Stretching zero-point energy of hydroxylamine

Consider the 4 bonds of hydroxylamine (SMILES NO), with the dihedral (lone pair)–N–O–H near 0°, leaving out all other motion: 1 is N–O (1.431 Å, a = 1.94 Å⁻¹); 2 and 3 are N–H (1.025 Å, a = 2.2 Å⁻¹); 4 is O–H (0.966 Å, a = 2.38 Å⁻¹). With Δrᵢ a bond's extension and aᵢ its Morse parameter, let xᵢ = aᵢΔrᵢ ∈ ℝ, pᵢ = −i∂/∂xᵢ and yᵢ = 1 − exp(−xᵢ). Wilson's kinetic matrix and B3LYP/def2-SVP force constants, rounded and without couplings under 0.4%, give symmetric matrices g and f. In cm⁻¹, H = p·gp + y·fy, with

p·gp = 8.5p₁² + 86.8(p₂² + p₃²) + 101p₄² − 2.6(p₁p₂ + p₁p₃) − 2.1p₁p₄ − 2.9p₂p₃,
y·fy = 34900y₁² + 34700(y₂² + y₃²) + 36100y₄² + 1200(y₁y₂ + y₁y₃) − 530y₁y₄.

Bound its lowest eigenvalue E. All claims are about this model, not about experiment.

Bounds, including any figure marked "at least", are rounded outwards (lower ones down, upper ones up); within lower bounds, ε and d·η/2 are rounded up, and the bonds' energies down, while the full N is shrunk slightly. The percentages below come from the printed numbers.

Uncoupled, each bond would be a Morse oscillator with energy √(gᵢᵢfᵢᵢ) − gᵢᵢ/4, in all 542.531 + 2·1713.800 + 1884.226 = 5854.357. Since |2gᵢⱼpᵢpⱼ| ≤ ε(gᵢᵢpᵢ² + gⱼⱼpⱼ²) for ε = |gᵢⱼ|/√(gᵢᵢgⱼⱼ), and likewise for f, paying for the cross terms leaves the shares (0.868, 0.935, 0.935, 0.964) of the gᵢᵢ and (0.956, 0.982, 0.982, 0.992) of the fᵢᵢ. So E ≥ 494.3 + 2·1642.68 + 1842.93 = 5622.59, and with one quantum in bond 1 the next level is at least 6600.13.

Completing a square with any vector field F(x) gives p·gp ≥ div F − F·g⁻¹F. Take F = N(y − η) for a matrix N with diagonal d, so that div F = Σdᵢ(1 − yᵢ), and put η = f⁻¹d/2. What remains is a quadratic form, and

E ≥ tr N − d·η/2 whenever f − Nᵀg⁻¹N ⪰ 0.

For N = diag(492, 1703.5, 1703.5, 1886.2) that matrix has the pivots 6250, 1050, 478, 1.42, and E ≥ 5785.2 − 67.89. The choice N = √(gf) makes the matrix vanish. Its trace is half the sum of the harmonic frequencies 1085.9, 3440.9, 3499.9, 3819.5, which before their rounding is at least 5923.0627. It has d = (543.17, 1735.23, 1735.23, 1909.44) and η = (0.00713, 0.0249, 0.0249, 0.0265), whose unrounded values give d·η/2 ≤ 70.4072. A rounded version that passes the test exactly is N = [543.17, −17.68, −17.68, −16.37; 2.58, 1735.21, −14.71, 0.11; 2.58, −14.71, 1735.21, 0.11; −25.85, −0.3, −0.3, 1909.43], which gives 5852.613.

From above, take the product of exp(−bᵢ(1 − mᵢ)xᵢ + bᵢyᵢ), with b = (64.08, 19.99, 19.99, 18.91) and means ⟨y⟩ = m = (0.00715, 0.0249, 0.0249, 0.0265). Its energy is 2891.97 (kinetic) + 2892.24 (variances) + 70.49 (m·fm). Ritz's method multiplies it by polynomials in y. Each distance below is to the best opposite bound, 5852.664321 or 5852.664350, relative to the anharmonic correction 70.4072.

method | bound | distance | time
N diagonal | ≥ 5717.31 | 192% | 20 ms
N on bonds that meet (12 entries) | ≥ 5852.606 | 0.083% | 20 ms
N full (16 entries) | ≥ 5852.6555 | 0.013% | 7 ms
degree 0 (1 function) | ≤ 5854.7 | 2.9% | 30 ms
degree 2 (15 functions) | ≤ 5852.702 | 0.054% | 30 ms
degree 4 (70 functions) | ≤ 5852.66451 | 0.00027% | 30 ms
degree 6 (210 functions) | ≤ 5852.664350 | 4.1×10⁻⁵% | 40 ms

Temple's inequality, with the variance 0.02079 at degree 6 and the next level's bound 6600.13, gives E ≥ 5852.664321. That beats the full N. So 5852.664321 ≤ E ≤ 5852.664350 for hydroxylamine, and the uncoupled value is too high by at least 1.6.

Forcing some entries of N to zero, and maximizing its trace again, shows what the 4 kinds of pair with the largest |NᵢⱼNⱼᵢ| are worth; the loss is the fall in the lower bound. Couplings are relative to the geometric mean of the diagonal, and the correlation of the y's is the Ritz state's.

pairs | bonds | in g | in f | correlation | loss
(1,4) | N–O, O–H | −0.036 | −0.007 | −0.012 | 43
(2,3) | N–H, N–H | −0.017 | 0 | −0.008 | 29
(1,2) (1,3) | N–O, N–H | −0.048 | 0.017 | −0.028 | 42
(2,4) (3,4) | N–H, O–H | 0 | 0 | −6×10⁻⁵ | <0.3

For other masses, recalculate the full N, and the Ritz value at degree 6 with b and m adapted to the new g. A deuteron on bond 2 makes g₂₂ = 46.35 and 5394.909 ≤ E ≤ 5394.921. A deuteron on bond 4 makes g₄₄ = 53.66 and 5346.6790 ≤ E ≤ 5346.6883. In this model deuterium therefore prefers bond 4 (O–H), by at least 48 cm⁻¹.

Gaps and ratios use the printed bounds unless stated. Intermediate decimals and uncertified values are each rounded from full precision. The final lower bound is from Temple's inequality. The rounded N that is printed proves less.